Ground-state bootstrap of a double well coupled to two harmonic modes

On the whole of ℝ³, with ħ = 1, H = ½(p_x² + p_y² + p_z²) + V and
  V = 0.25(x² − 3)² + 0.5y² + 2x²y² + 0.5z² + 0.25x²z².
Bound the ground energy E₀ on both sides.

Bounds, including derived ones, are rounded outwards (lower ones down, upper ones up). Widths, growth factors and percentages come from the printed numbers, and keep two significant digits.

Expanded, V = 0.25x⁴ + 2x²y² + 0.25x²z² − 1.5x² + 0.5y² + 0.5z² + 2.25. The ground state is invariant under z → −z, y → −y and x → −x. The partial derivatives of V are
  V_x = x³ + 4xy² + 0.5xz² − 3x
  V_y = 4x²y + y
  V_z = 0.5x²z + z
Stationarity, ⟨[H, O]⟩ = 0, gives
  O = xp_x: ⟨p_x²⟩ = ⟨x⁴⟩ + 4⟨x²y²⟩ + 0.5⟨x²z²⟩ − 3⟨x²⟩
  O = yp_y: ⟨p_y²⟩ = 4⟨x²y²⟩ + ⟨y²⟩
  O = zp_z: ⟨p_z²⟩ = 0.5⟨x²z²⟩ + ⟨z²⟩
So E₀ = ⟨ε⟩, with ε = 0.75x⁴ + 6x²y² + 0.75x²z² − 3x² + y² + z² + 2.25.

Every state has ⟨O†O⟩ ≥ 0, and the ground state also has ⟨O†[H, O]⟩ ≥ 0, as O cannot lower its energy. For O = ∂_x + W, with a polynomial W, these are ⟨P⟩ ≥ 0 and ⟨N⟩ ≥ 0, where
  P = xV_x + W² − W_x, N = ½V_xx − 2WV_x + 0.5|∇W|², and likewise in the other variables.

From below:
  O = ∂_x + 0.2x: P₁ = x⁴ + 4x²y² + 0.5x²z² − 2.96x² − 0.2
  O = ∂_y + y: P₂ = 4x²y² + 2y² − 1
  O = ∂_z + z: P₃ = 0.5x²z² + 2z² − 1
  ε − 0.5P₁ − 0.5P₂ − 0.5P₃ = 0.25x⁴ + 2x²y² + 0.25x²z² − 1.52x² + 3.35
This equals 1 + 2x²y² + 0.25x²z² + vᵀGv, where the positive pivots of G's Gaussian elimination show that it is a sum of squares:
  v = (x², 1), G = [0.25, −0.76; −0.76, 2.35], pivots ≈ 0.25, 0.040
Hence E₀ ≥ 1.

From above:
  O = ∂_x + 2.8x: N₄ = −5.6x⁴ − 22.4x²y² − 2.8x²z² + 18.3x² + 2y² + 0.25z² + 2.42
  O = ∂_y + 2.8y: N₅ = −22.4x²y² + 2x² − 5.6y² + 4.42
  O = ∂_z + 1.4z: N₆ = −1.4x²z² + 0.25x² − 2.8z² + 1.48
  −ε − 0.134N₄ − 0.227N₅ − 0.372N₆ = 0.0004x⁴ + 2.0864x²y² + 0.146x²z² + 0.0008x² + 0.0032y² + 0.0081z² − 4.12818
This equals −4.16 + 0.0032y² + 2.0864x²y² + 0.0081z² + 0.146x²z² + vᵀGv:
  v = (x², 1), G = [0.0004, 0.0004; 0.0004, 0.03182], pivots ≈ 4.0×10⁻⁴, 0.031
Hence E₀ ≤ 4.16.

Give weight 1 to x, y and z and weight 2 to each momentum. Both conditions, for all O up to a total weight, and stationarity, for products of two such O, form a semidefinite program in the moments. Its least and greatest ⟨H⟩ bound E₀, and its duals are checked exactly. The width between the bounds is relative to the zero-point energy, E₀ − min V ≈ 3.11.

constraints | free moments | lower | upper | width | seconds
⟨V⟩ with position moments only | 9 | 0 | none | — | 0.1
weight 2, without ⟨O†[H, O]⟩ ≥ 0 | 9 | 1.04 | none | — | 0.1
weight 2 (13 operators) | 9 | 1.04 | 4.12 | 0.99 | 0.3
weight 3 (32 operators) | 22 | 3.044 | 3.43 | 0.12 | 0.4
weight 4 (71 operators) | 43 | 3.1093 | 3.22 | 0.036 | 1
weight 5 (140 operators) | 81 | 3.110893 | 3.1125 | 5.2×10⁻⁴ | 5
weight 6 (259 operators) | 137 | 3.11091271 | 3.1109200 | 2.3×10⁻⁶ | 43

Trial states give E₀ ≤ 3.188 (Hartree product) and E₀ ≤ 3.11091344 (34 oscillator states a variable). The bootstrap's upper bound passes the first at weight 5.

With constraints left out at weight 5, each bound's distance from the opposite end of the best interval, [3.11091271, 3.11091344], grows by the factor in brackets:

restriction | lower | upper
no O above weight 2 mixes variables | 3.017 (×4600) | 3.42 (×190)
⟨O†O⟩ only without momenta | 3.1089 (×99) | 3.139 (×18)
⟨O†O⟩ only to weight 4 | 3.11072 (×9.5) | 3.134 (×15)
no O of weight 5 acts on y | 3.11021 (×34) | 3.180 (×44)
no O of weight 5 acts on z | 3.11070 (×10) | 3.131 (×13)

The same constraints bound other means. The further columns are uncertified.

mean of | certified at weight 5 | a loose optimum at weight 2, without ⟨O†[H, O]⟩ ≥ 0 | Hartree product state
x² | [1.2189, 1.2224] | 3.03 | 1.18
y² | [0.24525, 0.24565] | 0.50 | 0.21
z² | [0.40440, 0.40462] | 0.50 | 0.40
x²y² | [0.21911, 0.21959] | 0 within 10⁻⁴ | 0.25
y²z² | [0.10298, 0.10322] | not fixed | 0.083
x²z² | [0.4419, 0.4431] | 0 within 10⁻⁴ | 0.47
x⁴ | [2.962, 2.974] | 9.16 | 2.71
p_x² | [0.4025, 0.4062] | 0.083 | 0.40

O = x − 0.08x³ − 0.06xy² − 0.02xz² has zero mean, ⟨O[H, O]⟩ ≤ 0.2778 and ⟨O²⟩ ≥ 0.771, so E₁ − E₀ ≤ 0.361 (diagonalization gives 0.349). The variance of y is at least 0.245, so the dipole sum rule makes its polarizability at least 4 × 0.245² ≥ 0.240. A Gaussian with variances 0.74, 0.25 and 0.43 gives E₀ ≤ 3.300, above the best upper bound by 6.1% of the zero-point energy.